A donor with mass ratio 0.25, m = 1: a two-sided bound from Temple's inequality, and the terms that raise the lower bound

An electron moves at distance r from a charge 1 fixed at the origin, and at distance ρ from the z axis. Its mass is 0.25 along z and 1 across, so throughout, the z terms of ∇² and of products of gradients are divided by 0.25. E is the lowest level with angular momentum 1 about the z axis. In the crystal's effective atomic units
  H = −∇²/2 + V, with V = −1/r.
The task is to bound E from both sides, without a basis set. Proved bounds are rounded outwards at each step, starting from unrounded values. The window and the final percentages come from the printed energies, and a number after “at most” is rounded up.

The configurations are 0 ≤ ρ ≤ r. The lowest state is unique and has no nodes beyond those that its symmetry forces, so it is χ times a function of r and ρ, where χ = x + iy. As ∇²χ = 0, ∇²(χf) = χΔf, where Δf = ∇²f + 2∇χ·∇f/χ. Then
  |∇r|² = 4 − 3ρ²/r², |∇ρ|² = 1, ∇r·∇ρ = ρ/r, Δr = 4/r + 3ρ²/r³, Δρ = 3/ρ.

Let E₁ be the next level among states of this form, or the start of their continuum if there is none. On these states (H − E)(H − E₁) ≥ 0, as no level lies between. For a trial state with mean ⟨H⟩ < E₁ and variance σ² = ⟨H²⟩ − ⟨H⟩², that gives
  ⟨H⟩ − σ²/(E₁ − ⟨H⟩) ≤ E ≤ ⟨H⟩ (Temple's inequality).
E₁ may be replaced by a proved lower bound that is still above ⟨H⟩, but not by a variational estimate, which is too high. So first bound E₁ from below.

Raising the mass to 1 in every direction can only lower its levels. It is then hydrogen-like, with levels −1/(2n²), and among all states with this symmetry there is one with n = 2 below those with n = 3. This proves E₁ ≥ −1/18 ≥ −0.0556.

So use E₁ ≥ −0.0556. Now take ψ = χP exp(−S). For any function g,
  H(χg exp(−S)) = χ(Wg + ∇S·∇g − Δg/2) exp(−S), with W = V + ΔS/2 − |∇S|²/2.
The variance is the mean square of Hψ/ψ − ⟨H⟩, the deviation of the local energy. Each round shows how much of it lies in a few regions, but chooses its term by scanning a fixed list of 19 terms for P. A constant in a denominator is tried at two values, and the better is used. Terms are ranked by the lower bound that they give. The best term, one of the next four, the one with the lowest ⟨H⟩ and a few drawn at random are shortlisted and optimized more thoroughly, and the best of them is kept. A large variational calculation, which is no part of the proof, is done first to set the regions and the constants, to measure gains and to judge when to stop.
The tables below are only computed. Those of the shortlists use unrounded values, and leave out near-ties with the best. For each state that is kept, P is optimized again after S is rounded, and ⟨H⟩ and σ² are enclosed by quadrature with rigorous error bounds.

Start with S = 0.22r and P = 1. The local energy is
  W = −0.56/r + 0.33ρ²/r³ − 0.0968 + 0.0726ρ²/r²,
so its mean and variance follow from those of its terms, which are shown rounded:
  term | mean | covariances with the terms so far
  1/r | 0.11000 | 0.004033
  ρ²/r³ | 0.08800 | 0.003227, 0.003319
  ρ²/r² | 0.8000 | 0.00000, 0.00503, 0.04571
Then ⟨H⟩ ≈ −0.07128 and σ² ≤ 9.16×10⁻⁴. Temple's correction is at most 9.16×10⁻⁴/0.0156 ≤ 0.0588, which proves −0.1301 ≤ E ≤ −0.0712.

Round 1. Of four regions, which may overlap, those with the most variance are:
  region | probability | share of σ² | mean deviation there
  r > 12 | 39% | 26% | 0.014
  ρ < 2.5 | 1% | 26% | −0.12
  ρ > 10 | 44% | 26% | 0.019
With S = αr, some shortlisted terms for P have these values of ∇S·∇g − Δg/2:
  g = ρ⁴/r²: −12ρ²/r² + 12ρ⁶/r⁶ − 4αρ⁴/r³ + 6αρ⁶/r⁵
  g = ρ⁴/r: −12ρ²/r + 2ρ⁴/r³ + 9ρ⁶/(2r⁵) + 3αρ⁶/r⁴
With all the parameters optimized again for each shortlisted term:
  term | its coefficient | ⟨H⟩ | σ² | lower bound
  ρ²/(r(20 + r)) in P | −1.6 | −0.08592 | 3.61×10⁻⁴ | −0.0978
  ρ⁴/r² in P | −0.0018 | −0.07626 | 7.61×10⁻⁴ | −0.1131
  ρ⁴/r in P | −0.000055 | −0.07326 | 8.57×10⁻⁴ | −0.1218
Keep ρ²/(r(20 + r)) in P. Rounded, S = 0.26r and P = 1 − 1.6ρ²/(r(20 + r)).
Then ⟨H⟩ ≈ −0.08626 and σ² ≤ 3.56×10⁻⁴. Temple's correction is at most 3.56×10⁻⁴/0.0306 ≤ 0.0117, which proves −0.0980 ≤ E ≤ −0.0862.

Round 2. Of four regions, which may overlap, those with the most variance are:
  region | probability | share of σ² | mean deviation there
  r < 3 | 4% | 16% | −0.030
  r > 12 | 15% | 19% | 0.008
  ρ < 2.5 | 6% | 33% | −0.039
With S = αr, some shortlisted terms for P have these values of ∇S·∇g − Δg/2:
  g = ρ⁶/r⁵: −24ρ⁴/r⁵ − 20ρ⁶/r⁷ + 105ρ⁸/(2r⁹) − 14αρ⁶/r⁶ + 15αρ⁸/r⁸
  g = ρ⁶/r⁴: −24ρ⁴/r⁴ − 8ρ⁶/r⁶ + 36ρ⁸/r⁸ − 10αρ⁶/r⁵ + 12αρ⁸/r⁷
With all the parameters optimized again for each shortlisted term:
  term | its coefficient | ⟨H⟩ | σ² | lower bound
  ρ⁶/r⁵ in P | 0.014 | −0.08833 | 1.54×10⁻⁴ | −0.0930
  ρ⁴/r² in P | 0.00062 | −0.08575 | 3.50×10⁻⁴ | −0.0974
  ρ⁶/r⁴ in P | 0.00092 | −0.08636 | 3.02×10⁻⁴ | −0.0962
Keep ρ⁶/r⁵ in P. Rounded, S = 0.26r and P = 1 − 2.3ρ²/(r(20 + r)) + 0.013ρ⁶/r⁵.
Then ⟨H⟩ ≈ −0.088135 and σ² ≤ 1.62×10⁻⁴. Temple's correction is at most 1.62×10⁻⁴/0.0325 ≤ 0.00499, which proves −0.09313 ≤ E ≤ −0.08813.
In one more round, the best term closes less than a fifth of the gap from the last table's best bound to the large calculation's E, so stop here.

The window is 0.0050 wide, at most 5.7% of the binding energy below the continuum for this symmetry at 0. The large variational calculation gives E ≈ −0.08933 and E₁ ≤ −0.0405 (computed). So 76% of the window lies below E, and a better bound on E₁ could cut Temple's correction by at most 32%.